Can HeH₂³⁺ as a bent triatomic hold together at any size?

Nuclei 1–3, of charges 2, 1, 1, are fixed in the xy plane with R₁₂ = a, R₂₃ = 1.5a and an angle of 75° at 2, which the x axis bisects. An electron in ℝ³, at distances r₁, r₂, r₃ from them, has H = −½Δ − 2/r₁ − 1/r₂ − 1/r₃ in atomic units. Does its ground energy E(a), plus the nuclear repulsion, ever fall below He⁺'s −2? If the charges are multiplied by t, below which t* does some size fall under the scaled atom's −2t²?

Bounds are rounded outwards (lower ones down, upper ones up), with coefficients of −1/a² rounded up and sizes after "up to" rounded down. The gap comes from the printed bounds.

The point group is Cs, and no two sites are equivalent. The repulsion is u/a with u = 2/1 + 1/1.5 + 2/1.57, which with exact distances is between 3.93 and 3.94. So HeH₂³⁺ can be bound only where B = a(−2 − E) exceeds u.

Large a. For any vector field F, ‖∇ψ + Fψ‖² ≥ 0 shows that E is above the least value of W = potential + ½div F − ½F². Take F radial, of size Z(1 − r²/(0.5a)²), within 0.5a of each nucleus Z, and zero elsewhere. There the other charges Z′, at distances xa, attract by at most Φ/a + Gr/a², with Φ = Σ Z′/x and G = Σ Z′/(x(x − 0.5)). So W ≥ −Z²/2 − Φ/a − Gr/a² + (Z²r²/2 − 2Zr)/(0.5a)². Minimizing over r leaves −Z²/2 − Φ/a − (2 + 0.25G/Z)²/(0.5a²). Outside, W is harmonic, and it jumps up on leaving a sphere, so it is no lower. With exact distances and Φ and G rounded up, E is above the least of these:
site 1: Φ = 1/1 + 1/1.57 ≈ 1.64 and G = 1/(1×0.5) + 1/(1.57×1.07) ≈ 2.6, giving −2 − 1.64/a − 10.9/a²;
site 2: Φ = 2/1 + 1/1.5 ≈ 2.67 and G = 2/(1×0.5) + 1/(1.5×1) ≈ 4.67, giving −0.5 − 2.67/a − 20.1/a²;
site 3: Φ = 1/1.5 + 2/1.57 ≈ 1.94 and G = 1/(1.5×1) + 2/(1.57×1.07) ≈ 1.86, giving −0.5 − 1.94/a − 12.2/a².

Small a. E rises with a (Lieb–Simon) from the united atom's −8, so B ≤ u up to a = 3.93/6 ≥ 0.65. Birman–Schwinger floors carry that on. They keep 6 shells of Sturmians a site, and overstate the attraction by giving all later shells the next one's strength, 1/7:
E(0.65) ≥ −4.5 covers a ≤ 3.93/2.5, so up to 1.5.
E(1.5) ≥ −3.18 covers a ≤ 3.93/1.18, so up to 3.3.
E(3.3) ≥ −2.68 covers a ≤ 3.93/0.68, so up to 5.7.
From 5.7 on, the large-a formula gives B ≤ 3.6 ≤ 3.93. So no size of this HeH₂³⁺ is bound. With 1, 2, 3 and 4 shells the steps only get to 1.5, 2.5, 3.4 and 4.4. It takes 3 steps with 6 shells (0.1 s) and 3 steps with 8 shells (0.4 s).

Charges times t, at size a/t, have t² times the energy and t³ times the repulsion, so t* = sup B/u. (Below it the cluster beats one atom and bare nuclei, though it may still break up in other ways.) The floors below use 12 shells, or where starred Neumann bracketing with a sphere around each nucleus. Between rows E rises, and a²E lies above its chord, being a minimum of functions linear in a. That gives a ceiling on B throughout the stretch from the row before. The last column, from Gaussians, is uncertified.
a | E ≥ | B ≤ | B ≤, throughout | B ≈
0.25 | −6.311 | 1.08 | 1.50 | 1.08
0.5 | −5.000 | 1.50 | 1.51 | 1.50
0.75 | −4.215 | 1.67 | 1.67 | 1.66
1 | −3.713 | 1.72 | 1.73 | 1.71
1.25 | −3.375 | 1.72 | 1.75 | 1.71
1.5 | −3.140 | 1.71 | 1.74 | 1.70
2 | −2.849 | 1.70 | 1.78 | 1.67
2.5 | −2.682 | 1.71 | 1.76 | 1.65
3 | −2.577 | 1.74 | 1.77 | 1.64
4 | −2.457 | 1.83 | 1.94 | 1.64
5 | −2.394 | 1.97 | 2.03 | 1.64
6 | −2.359 | 2.16 | 2.18 | 1.64
7.5 | −2.335 | 2.52 | 2.56 | 1.64
10 | −2.230* | 2.30 | 2.77 | 1.64
Beyond 10, the large-a formula gives B ≤ 2.73. At a = 1 a Sturmian trial function has E ≤ −3.703, so B reaches 1.7. The ceiling 2.77 comes from 7.5 ≤ a ≤ 10, where B is really about 1.64, so most of the slack there is in the floors. So 1.7/3.94 ≤ t* ≤ 2.77/3.93, or t* is in [0.431, 0.705], a gap of 64% of the lower end.